Bounds on BeHe₂⁶⁺ (line with spacings R and 3R/2, R = 1 bohr) carried over from other molecules

Two electrons move in the continuum around fixed nuclei: He(1), Be and He(2) lie on a line in that order, with spacings R and 3R/2, where R = 1. In atomic units Ĥ = h₁ + h₂ + 1/r₁₂, with h = −∇²/2 − 2/r_He(1) − 4/r_Be − 2/r_He(2). Energies omit the nuclear repulsion, 8/1 + 8/1.5 + 4/2.5 ≈ 14.933. The point group is C∞v, of whose rotations about the z axis only multiples of 45° are used to sort the states. How well do certified results for other charges and sizes bound the energy E of its lowest singlet and triplet, with no new integral?

Bounds are rounded outwards (lower ones down, upper ones up), with L/κ and its weighted sum rounded down. Percentages come from the printed numbers.

Let another molecule have the certified lower bound L, and fit on some of these centres when enlarged κ times. Scaling gives κT − ΣZ/r + 1/r₁₂ ≥ L/κ with its charges Z, where T is the kinetic energy. From a library of solved molecules of comparable charge and size, a linear program picks some, with weights w that use no more repulsion than Ĥ has (Σw ≤ 1), and leave a share t = 1 − Σwκ ≥ 0 of T. If charges totalling z are still missing, they and tT are bounded like a hydrogenic atom, which costs z²/t for singlets and 5z²/(8t) for triplets. Then E is at least Σ wL/κ less that cost. Each row names a molecule, its charges and the centres that it is put on, and κ is the first two centres' distance here over that in the molecule (rounded up if irrational).

singlets of diatomics | L | κ | Z at He(1) | Z at Be | Z at He(2) | L/κ | w
Li₂⁴⁺ (3, 3) on He(1), Be | −13.512 | 1/1.25 = 0.8 | 3 | 3 | 0 | −16.890 | 0.4
Be₂⁶⁺ (4, 4) on He(1), Be | −23.854 | 1/1 = 1 | 4 | 4 | 0 | −23.854 | 0.2
B₂⁸⁺ (5, 5) on Be, He(2) | −32.327 | 1.5/1.25 = 1.2 | 0 | 5 | 5 | −26.940 | 0.4
weighted sum |  | 1 | 2 | 4 | 2 | −22.3028 | 1

No charge is missing, so E ≥ −22.3028.

singlets of up to three centres | L | κ | Z at He(1) | Z at Be | Z at He(2) | L/κ | w
BeLiH⁶⁺ (1, 4, 3) on He(1), Be, He(2) | −19.694 | 1/1 = 1 | 1 | 4 | 3 | −19.694 | 0.5
BeLiH⁶⁺ (3, 4, 1) on He(1), Be, He(2) | −21.423 | 1/1 = 1 | 3 | 4 | 1 | −21.423 | 0.5
weighted sum |  | 1 | 2 | 4 | 2 | −20.5585 | 1

No charge is missing, so E ≥ −20.5585. From above, the library's best singlet trial function for this shape, that of BeHeH⁵⁺ (2, 4, 1) on He(1), Be, He(2), with κ = 1, has T ≤ 13.463, 1/r₁₂ ≤ 2.152 and Σ1/r ≥ 2.163 at He(1), 7.269 at Be and 1.297 at He(2), so E ≤ 13.463 + (2.152 − 2·2.163 − 4·7.269 − 2·1.297) ≤ −20.381.

triplets of diatomics | L | κ | Z at He(1) | Z at Be | Z at He(2) | L/κ | w
LiHe³⁺ (3, 2) on Be, He(2) | −8.111 | 1.5/2.5 = 0.6 | 0 | 3 | 2 | −13.519 | 1/35
Li₂⁴⁺ (3, 3) on He(1), Be | −12.860 | 1/1.25 = 0.8 | 3 | 3 | 0 | −16.075 | 4/7
B₂⁸⁺ (5, 5) on He(1), He(2) | −29.508 | 2.5/2 = 1.25 | 5 | 0 | 5 | −23.607 | 2/35
CBe⁸⁺ (6, 4) on Be, He(2) | −33.279 | 1.5/1.25 = 1.2 | 0 | 6 | 4 | −27.733 | 0.2
NC¹¹⁺ (7, 6) on Be, He(2) | −54.574 | 1.5/1 = 1.5 | 0 | 7 | 6 | −36.383 | 1/7
weighted sum |  | 1 | 2 | 4 | 2 | −21.6652 | 1

No charge is missing, so E ≥ −21.6652.

triplets of up to three centres | L | κ | Z at He(1) | Z at Be | Z at He(2) | L/κ | w
BHeH⁶⁺ (1, 5, 2) on He(1), Be, He(2) | −20.109 | 1/1 = 1 | 1 | 5 | 2 | −20.109 | 0.5
Li₂He⁶⁺ (3, 3, 2) on He(1), Be, He(2) | −15.733 | 1/1 = 1 | 3 | 3 | 2 | −15.733 | 0.5
weighted sum |  | 1 | 2 | 4 | 2 | −17.9210 | 1

No charge is missing, so E ≥ −17.9210. From above, the library's best triplet trial function for this shape, that of BeHeH⁵⁺ (2, 4, 1) on He(1), Be, He(2), with κ = 1, has T ≤ 11.669, 1/r₁₂ ≤ 0.961 and Σ1/r ≥ 3.307 at He(1), 5.113 at Be and 1.105 at He(2), so E ≤ 11.669 + (0.961 − 2·3.307 − 4·5.113 − 2·1.105) ≤ −16.646.

Solving this system directly shows the losses. In brackets is each bound's distance from the direct upper bound, relative to the ionization energy (the ion's ground energy, from a separate trial function, less this level's upper bound: −11.357 + 20.394 = 9.037 for ¹Σ⁺, −11.357 + 16.699 = 5.342 for ³Σ⁺):

spin | direct enclosure | direct, without electron repulsion | carried lower bounds | carried upper bound
singlet | [−20.3944474, −20.3944274] | −22.724 (26%) | −22.3028 (21%), −20.5585 (1.8%) | −20.381 (0.15%)
triplet | [−16.700739, −16.699893] | −17.689 (19%) | −21.6652 (93%), −17.9210 (23%) | −16.646 (1.0%)

The carried bounds alone put the triplet at least 2.4600 above the singlet.